Three-index conditions on a few orbitals: the H₈²⁺ cube at 1.3 Å, (6e, 8o)

The 8 protons form a cube with the edge 1.3 Å. H is the Coulomb Hamiltonian of 6 electrons in all 8 orbitals of STO-6G, taken as natural orbitals of the lowest ¹Ag. This finite model is defined by its integrals in double precision, and its lower bounds say nothing about the continuum.

Orbitals (D2h labels):
1 (ag), 2 (b₂u), 3 (b₃u), 4 (b₁u): σ
5 (b₂g), 6 (b₃g), 7 (ag), 8 (b₁u): σ*

The determinant Φ with occupations |22200000⟩ lies at −2.8258 hartree. E is H's lowest singlet eigenvalue, in millihartree (mEh) from there, and −E will be called the correlation energy. On which orbitals must T1 and T2′ be imposed to mend the DQG lower bound?

Energy bounds are rounded outwards (lower ones down, upper ones up). The gaps and percentages that follow come from the printed numbers.

⟨H⟩ is linear in the one- and two-electron density matrices (the moments), so its minimum under conditions that every state obeys is a lower bound, here certified in interval arithmetic. The minimizing moments are called the optimum. With annihilators a, occupations n = a†a and their total N, ⟨B†B⟩ ≥ 0 for any linear combination B of monomials aa (D), a†a† (Q) or a†a (G). For aaa (T1) or a†aa (T2), the three-electron terms cancel in ⟨B†B + BB†⟩ ≥ 0. T2′ is ⟨B†B + CC†⟩ ≥ 0, where C is of type a†aa and B adds single annihilators to it. The moments are spin-invariant, and obey the sum rules ⟨X(N − 6)⟩ = ⟨XS_z⟩ = 0 for X = 1 or a†a.

Full CI (176 ¹Ag functions) gives a state Ψ with the leading weights |22200000⟩ 0.574, |22020000⟩ 0.143, |20220000⟩ 0.143, |12111000⟩ 0.030, |11210100⟩ 0.030, |22010001⟩ 0.0093 and occupations 1.912, 1.588, 1.588, 0.707, 0.066, 0.066, 0.042, 0.031. With such a weight, Φ may lie well above the Hartree–Fock determinant, which would make relative gaps look smaller. Another singlet has practically the same energy, so an optimum may resemble a mixture of states more than Ψ. Ψ proves E ≤ −204.26 and is numerically exact, so a lower bound's gap to that is its own slack. DQG gives E ≥ −264.5 in 0.2 s, a gap of 60.24 mEh, or 29% of the correlation energy.

Restricted to k orbitals, T1 and T2′ are matrices with one row for each operator, or k(2k² − k + 1) spin-adapted rows. The DQG optimum, with (uncertified) occupations 1.894, 1.276, 1.276, 1.276, 0.084, 0.084, 0.084, 0.027, violates them by over 10⁻⁵ on 3 of the 28 pairs, 25 of the 56 triples and 59 of the 70 quadruples of orbitals. An eigenvalue is the least value of a condition's mean square over B with coefficients of norm 1. Each line below adds the conditions on one of the most violated sets to DQG, or on all sets of a size at once, as separate matrices.
orbitals | rows | lowest eigenvalue | E ≥ | DQG gap closed
{4,7} | 14 | −0.0066 | −264.4 | 0.2%
{4,5} | 14 | −0.00085 | −264.5 | 0%
{1,4,7} | 48 | −0.016 | −264.1 | 0.7%
{4,5,7} | 48 | −0.015 | −264.2 | 0.5%
{4,6,7} | 48 | −0.015 | −264.2 | 0.5%
{2,3,5,6} | 116 | −0.025 | −263.0 | 2.5%
{1,2,3,4} | 116 | −0.024 | −263.3 | 2.0%
{2,3,4,7} | 116 | −0.020 | −263.3 | 2.0%
{1,4,7,8} | 116 | −0.018 | −263.8 | 1.2%
all pairs | 392 | – | −264.4 | 0.2%
all triples | 2688 | – | −262.2 | 3.8%
all quadruples | 8120 | – | −259.0 | 9.1%

Now grow the best of those quadruples, 2, 3 [σ] and 5, 6 [σ*], by adding each time the orbital that exposes the lowest eigenvalue. The DQG optimum violates T2′ on the set. Take B₁ = a†₅↓a₆↑a₃↑, B₂ = a†₅↓a₅↑a₂↑ and B₃ = a†₆↓a₆↑a₂↑ (braces are anticommutators).
rounded mean of | Ψ | DQG
{B₁†, B₁} = n₃↑(1−n₅↓)n₆↑ + (1−n₃↑)n₅↓(1−n₆↑) = n₅↓ − n₃↑n₅↓ + n₃↑n₆↑ − n₅↓n₆↑ | 0.0382 | 0.0426
{B₂†, B₂} = n₂↑n₅↑(1−n₅↓) + (1−n₂↑)(1−n₅↑)n₅↓ | 0.0208 | 0.0128
{B₃†, B₃} = n₂↑n₆↑(1−n₆↓) + (1−n₂↑)(1−n₆↑)n₆↓ | 0.0126 | 0.0087
{B₁†, B₂} = [(1−n₅↓) + n₅↓]a†₃↑a†₆↑a₅↑a₂↑ = a†₃↑a†₆↑a₅↑a₂↑ | −0.0151 | −0.0220
{B₁†, B₃} = −[n₆↑ + (1−n₆↑)]a†₃↑a†₆↓a₅↓a₂↑ = −a†₃↑a†₆↓a₅↓a₂↑ | 0.0061 | 0.0087
{B₂†, B₃} = [n₂↑ + (1−n₂↑)]a†₅↑a†₆↓a₆↑a₅↓ = a†₅↑a†₆↓a₆↑a₅↓ | −0.0012 | 0.0042
For B = B₁ + 2B₂ − 2B₃, the last column gives ⟨B†B + BB†⟩ = 0.0426 + 4×0.0128 + 4×0.0087 − 4×0.0220 − 4×0.0087 − 8×0.0042 = −0.0278, against 0.0966 in Ψ. With 116 rows on {2,3,5,6} (0.3 s), E ≥ −263.0: 2.5% of the DQG gap is closed.

Adding orbital 1, 4, 7 or 8 would expose an eigenvalue of −0.013, −0.014, −0.015 or −0.0052, so 7 [σ*] is next. The previous optimum violates T2′ on the enlarged set. Take B₁ = a†₇↓a₆↑a₃↑ and B₂ = a†₆↓a₇↑a₃↑.
rounded mean of | Ψ | optimum
{B₁†, B₁} = n₃↑n₆↑(1−n₇↓) + (1−n₃↑)(1−n₆↑)n₇↓ = n₇↓ + n₃↑n₆↑ − n₃↑n₇↓ − n₆↑n₇↓ | 0.037 | 0.034
{B₂†, B₂} = n₃↑(1−n₆↓)n₇↑ + (1−n₃↑)n₆↓(1−n₇↑) | 0.013 | 0.002
{B₁†, B₂} = −[n₃↑ + (1−n₃↑)]a†₆↑a†₆↓a₇↓a₇↑ = −a†₆↑a†₆↓a₇↓a₇↑ | −0.009 | −0.016
In the last column the cross term's size exceeds the Cauchy–Schwarz limit √(0.034×0.002) = 0.008. For B = B₁ + 2B₂, ⟨B†B + BB†⟩ = 0.034 + 4×0.002 − 4×0.016 = −0.022, against 0.053 in Ψ. With 230 rows on {2,3,5,6,7} (0.4 s), E ≥ −262.1: 4.0% of the DQG gap is closed.

Adding orbital 1, 4 or 8 would expose an eigenvalue of −0.012, −0.044 or −0.0071, so 4 [σ] is next. The previous optimum violates T1 on the enlarged set. Take B₁ = a₄↑a₃↓a₂↑, B₂ = a₄↑a₃↑a₂↓ and B₃ = a₄↓a₃↑a₂↑.
rounded mean of | Ψ | optimum
{B₁†, B₁} = n₂↑n₃↓n₄↑ + (1−n₂↑)(1−n₃↓)(1−n₄↑) = 1 − n₂↑ − n₃↓ − n₄↑ + n₂↑n₃↓ + n₂↑n₄↑ + n₃↓n₄↑ | 0.019 | 0.227
{B₂†, B₂} = n₂↓n₃↑n₄↑ + (1−n₂↓)(1−n₃↑)(1−n₄↑) | 0.019 | 0.227
{B₃†, B₃} = n₂↑n₃↑n₄↓ + (1−n₂↑)(1−n₃↑)(1−n₄↓) | 0.014 | −0.004
{B₁†, B₂} = [n₄↑ + (1−n₄↑)]a†₂↑a†₃↓a₃↑a₂↓ = a†₂↑a†₃↓a₃↑a₂↓ | −0.001 | −0.219
{B₁†, B₃} = [n₂↑ + (1−n₂↑)]a†₃↓a†₄↑a₄↓a₃↑ = a†₃↓a†₄↑a₄↓a₃↑ | 0.004 | 0.012
{B₂†, B₃} = [n₃↑ + (1−n₃↑)]a†₂↓a†₄↑a₄↓a₂↑ = a†₂↓a†₄↑a₄↓a₂↑ | 0.004 | 0.012
The last column's −0.004 for B₃ is already impossible, and the cross terms make it worse. For B = B₁ + B₂ − 2B₃, ⟨B†B + BB†⟩ = 0.227 + 0.227 − 4×0.004 − 2×0.219 − 4×0.012 − 4×0.012 = −0.096, against 0.060 in Ψ.
The previous optimum violates T2′ on the enlarged set. Take B₁ = a†₄↑a₃↑a₂↑, B₂ = a†₂↓a₄↓a₃↑ and B₃ = a†₃↓a₄↓a₂↑.
rounded mean of | Ψ | optimum
{B₁†, B₁} = n₂↑n₃↑(1−n₄↑) + (1−n₂↑)(1−n₃↑)n₄↑ = n₄↑ + n₂↑n₃↑ − n₂↑n₄↑ − n₃↑n₄↑ | 0.609 | 0.346
{B₂†, B₂} = (1−n₂↓)n₃↑n₄↓ + n₂↓(1−n₃↑)(1−n₄↓) | 0.180 | 0.085
{B₃†, B₃} = n₂↑(1−n₃↓)n₄↓ + (1−n₂↑)n₃↓(1−n₄↓) | 0.180 | 0.085
{B₁†, B₂} = −[n₃↑ + (1−n₃↑)]a†₂↑a†₂↓a₄↓a₄↑ = −a†₂↑a†₂↓a₄↓a₄↑ | 0.298 | 0.172
{B₁†, B₃} = [n₂↑ + (1−n₂↑)]a†₃↑a†₃↓a₄↓a₄↑ = a†₃↑a†₃↓a₄↓a₄↑ | −0.298 | −0.172
{B₂†, B₃} = −[n₄↓ + (1−n₄↓)]a†₃↑a†₃↓a₂↓a₂↑ = −a†₃↑a†₃↓a₂↓a₂↑ | −0.134 | −0.071
For B = B₁ − B₂ + B₃, the last column gives ⟨B†B + BB†⟩ = 0.346 + 0.085 + 0.085 − 2×0.172 − 2×0.172 + 2×0.071 = −0.030, against 0.045 in Ψ. With 402 rows on {2,3,4,5,6,7} (0.5 s), E ≥ −257.4: 12% of the DQG gap is closed.

Adding orbital 1 or 8 would expose an eigenvalue of −0.033 or −0.0060, so 1 [σ] is next. The previous optimum violates T2′ on the enlarged set. Take B₁ = a†₂↓a₅↓a₁↑ and B₂ = a†₃↓a₆↓a₁↑.
rounded mean of | Ψ | optimum
{B₁†, B₁} = n₁↑(1−n₂↓)n₅↓ + (1−n₁↑)n₂↓(1−n₅↓) = n₂↓ − n₁↑n₂↓ + n₁↑n₅↓ − n₂↓n₅↓ | 0.0174 | 0.0039
{B₂†, B₂} = n₁↑(1−n₃↓)n₆↓ + (1−n₁↑)n₃↓(1−n₆↓) | 0.0174 | 0.0039
{B₁†, B₂} = −[n₁↑ + (1−n₁↑)]a†₃↓a†₅↓a₆↓a₂↓ = −a†₃↓a†₅↓a₆↓a₂↓ | 0.0001 | 0.0078
In the last column the cross term's size exceeds the Cauchy–Schwarz limit √(0.0039×0.0039) = 0.0039. For B = B₁ − B₂, ⟨B†B + BB†⟩ = 0.0039 + 0.0039 − 2×0.0078 = −0.0078, against 0.0346 in Ψ. With 644 rows on {1,2,3,4,5,6,7} (0.9 s), E ≥ −234.6: 50% of the DQG gap is closed.

Orbital 8 [σ*] comes last. The previous optimum violates T2′ on the enlarged set. Take B₁ = a†₅↓a₈↑a₆↑, B₂ = a†₆↓a₅↑a₄↑, B₃ = a†₅↓a₆↑a₄↑ and B₄ = a†₈↓a₆↑a₅↑, with {B₁†, B₂} = 0.
rounded mean of | Ψ | optimum
{B₁†, B₁} = (1−n₅↓)n₆↑n₈↑ + n₅↓(1−n₆↑)(1−n₈↑) = n₅↓ − n₅↓n₆↑ − n₅↓n₈↑ + n₆↑n₈↑ | 0.02839 | 0.03256
{B₂†, B₂} = n₄↑n₅↑(1−n₆↓) + (1−n₄↑)(1−n₅↑)n₆↓ | 0.01737 | 0.02178
{B₃†, B₃} = n₄↑(1−n₅↓)n₆↑ + (1−n₄↑)n₅↓(1−n₆↑) | 0.01737 | 0.02178
{B₄†, B₄} = n₅↑n₆↑(1−n₈↓) + (1−n₅↑)(1−n₆↑)n₈↓ | 0.01211 | 0.00614
{B₁†, B₃} = −[(1−n₅↓)n₆↑ − n₅↓(1−n₆↑)]a†₈↑a₄↑ = (n₅↓ − n₆↑)a†₈↑a₄↑ | 0.00243 | 0.00819
{B₁†, B₄} = [n₆↑ + (1−n₆↑)]a†₈↑a†₈↓a₅↓a₅↑ = a†₈↑a†₈↓a₅↓a₅↑ | 0.00316 | 0.00519
{B₂†, B₃} = −[n₄↑ + (1−n₄↑)]a†₅↑a†₅↓a₆↓a₆↑ = −a†₅↑a†₅↓a₆↓a₆↑ | −0.00193 | −0.00925
{B₂†, B₄} = [n₅↑ + (1−n₅↑)]a†₄↑a†₈↓a₆↓a₆↑ = a†₄↑a†₈↓a₆↓a₆↑ | −0.00704 | −0.00525
{B₃†, B₄} = −[n₆↑ + (1−n₆↑)]a†₄↑a†₈↓a₅↓a₅↑ = −a†₄↑a†₈↓a₅↓a₅↑ | −0.00704 | −0.00525
For B = B₁ − 2B₂ − 2B₃ − 4B₄, the last column gives ⟨B†B + BB†⟩ = 0.03256 + 4×0.02178 + 4×0.02178 + 16×0.00614 − 4×0.00819 − 8×0.00519 − 8×0.00925 − 16×0.00525 − 16×0.00525 = −0.01124, against 0.08539 in Ψ. With 968 rows on {1,2,3,4,5,6,7,8} (1.4 s), E ≥ −218.12: 77% of the DQG gap is closed, and 13.86 mEh (6.8% of the correlation energy) is left.

Leaving one orbital out loses part of the full gain, from DQG to T1 and T2′ on all orbitals:
orbital | occupation in Ψ | E ≥ | share of the full gain lost
1 [σ] | 1.912 | −254.5 | 78%
2 [σ] | 1.588 | −249.6 | 68%
3 [σ] | 1.588 | −249.6 | 68%
4 [σ] | 0.707 | −256.8 | 83%
5 [σ*] | 0.066 | −248.0 | 64%
6 [σ*] | 0.066 | −248.0 | 64%
7 [σ*] | 0.042 | −248.7 | 66%
8 [σ*] | 0.031 | −234.6 | 36%

So 7 of the 8 orbitals, with 67% of the rows, bring 64% of what all 8 gain.